Casimir inequalities for the spin-½ Heisenberg four-leg ladder

Each cell n ∈ ℤ has spins aₙ, bₙ, cₙ and dₙ of length ½ (ħ = 1), and

H = Σₙ [aₙ·aₙ₊₁ + bₙ·bₙ₊₁ + cₙ·cₙ₊₁ + dₙ·dₙ₊₁ + 2 (aₙ·bₙ + bₙ·cₙ + cₙ·dₙ)].

Bound the ground-state energy per cell, e, in exact rationals by adding angular momenta.

Bounds and percentage ranges are rounded outwards (lower ends down, upper ends up). The gap and percentages come from the printed bounds.

Averaged over n, let x = ⟨aₙ·aₙ₊₁ + dₙ·dₙ₊₁⟩/2, y = ⟨bₙ·bₙ₊₁ + cₙ·cₙ₊₁⟩/2, z = ⟨aₙ·bₙ + cₙ·dₙ⟩/2 and u = ⟨bₙ·cₙ⟩, so that e = 2x + 2y + 4z + 2u. A block here is two groups of spins, with one coupling inside each and one between them. The pairs in a group of total length A add up to [A(A + 1) − Σs(s + 1)]/2, and groups of lengths A ≥ B have a scalar product in [−B(A + 1), AB]. A block's lowest level, averaged over its images under the lattice's symmetries, is a linear inequality on the means, and a linear program combines these.

Single bonds give x ≥ −3/4, y ≥ −3/4, z ≥ −3/4 and u ≥ −3/4, so e ≥ −3/2 − 3/2 − 3 − 3/2 = −15/2 = −7.5.

Blocks of three spins:
- a₁·(b₁ + a₂) ≥ −½×(1 + 1), so x + z ≥ −1 (the last optimum had −3/2).
- b₂·(b₁ + b₃) ≥ −½×(1 + 1), so y ≥ −1/2 (was −3/4).
- b₁·(a₁ + c₁) ≥ −½×(1 + 1), so z + u ≥ −1 (was −3/2).
Then e = 2(x + z) + 2y + 2(z + u) ≥ −2 − 1 − 2 = −5. An optimal point is x = −1/2, y = −1/2, z = −1/2, u = −1/2.

Blocks of four spins:
- a₂·(a₁ + b₂ + a₃) ≥ −½×(3/2 + 1), so 2x + z ≥ −5/4 (was −3/2).
- b₂·(b₁ + a₂ + b₃) ≥ −½×(3/2 + 1), so 2y + z ≥ −5/4 (was −3/2).
Then e = (2x + z) + (2y + z) + 2(z + u) ≥ −5/4 − 5/4 − 2 = −9/2 = −4.5. An optimal point is x = −1/4, y = −1/4, z = −3/4, u = −1/4. Such blocks of five or six gain nothing in x, y, z and u alone.

All two-group blocks of up to six among nine consecutive spins (ordered a₁, b₁, c₁, d₁, a₂, …), with 16 unknowns, stay at −9/2.

From above, take products of blocks in which two groups at full length are coupled to their least total spin. The projection theorem gives the moments, and a bond between blocks has their product. Periods of 1 and 2 cells were searched.
- Single spins, repeated every two cells: point a₁, c₁, b₂, d₂ up and b₁, d₁, a₂, c₂ down. Then x = −1/4, y = −1/4, z = −1/4 and u = −1/4, so e ≤ −5/2 = −2.5.
- Pairs, repeated every cell: couple a₁ with b₁ to a singlet, so that ⟨a₁·b₁⟩ = −3/4; likewise c₁ with d₁. Then x = 0, y = 0, z = −3/4 and u = 0, so e ≤ −3.
- Up to four spins: nothing lower was found.

Numerically, weighted clusters of 13 spins certify e ≥ −3.828 (0.7 s for the best cluster tried), and a matrix-product state of bond dimension 32 certifies e ≤ −3.731 (1 s). The gap between the rational bounds −9/2 and −3 is 1.50, about 40% of |e| ≈ 3.731. By the numerical bounds, the rational lower bound's own error is 44 to 52% of that gap.

The matrix-product state has x = −0.265, y = −0.215, z = −0.539 and u = −0.307 (uncertified). Its excess over −9/2 is the sum of each inequality's slack times its multiplier:

inequality | slack | multiplier | product
2x + z ≥ −5/4 | 0.181 | 1 | 0.181
2y + z ≥ −5/4 | 0.281 | 1 | 0.281
z + u ≥ −1 | 0.154 | 2 | 0.308

These products, from the rounded means, add up to 0.770.

With coupling J on the z and u bonds, e = 2x + 2y + 2Jz + Ju. Other blocks then matter too:
- a₂·(a₁ + a₃) ≥ −½×(1 + 1), so x ≥ −1/2.
- b₂·(b₁ + c₂ + b₃) ≥ −½×(3/2 + 1), so 2y + u ≥ −5/4.
- b₂·(b₁ + a₂ + c₂ + b₃) ≥ −½×(2 + 1), so 2y + z + u ≥ −3/2.

J | optimal x, y, z, u | e ≥
0 to 1 | −1/2, −1/2, −1/4, −1/4 | −2 − (3/4)J
1 to 4 | −1/4, −1/4, −3/4, −1/4 | −1 − (7/4)J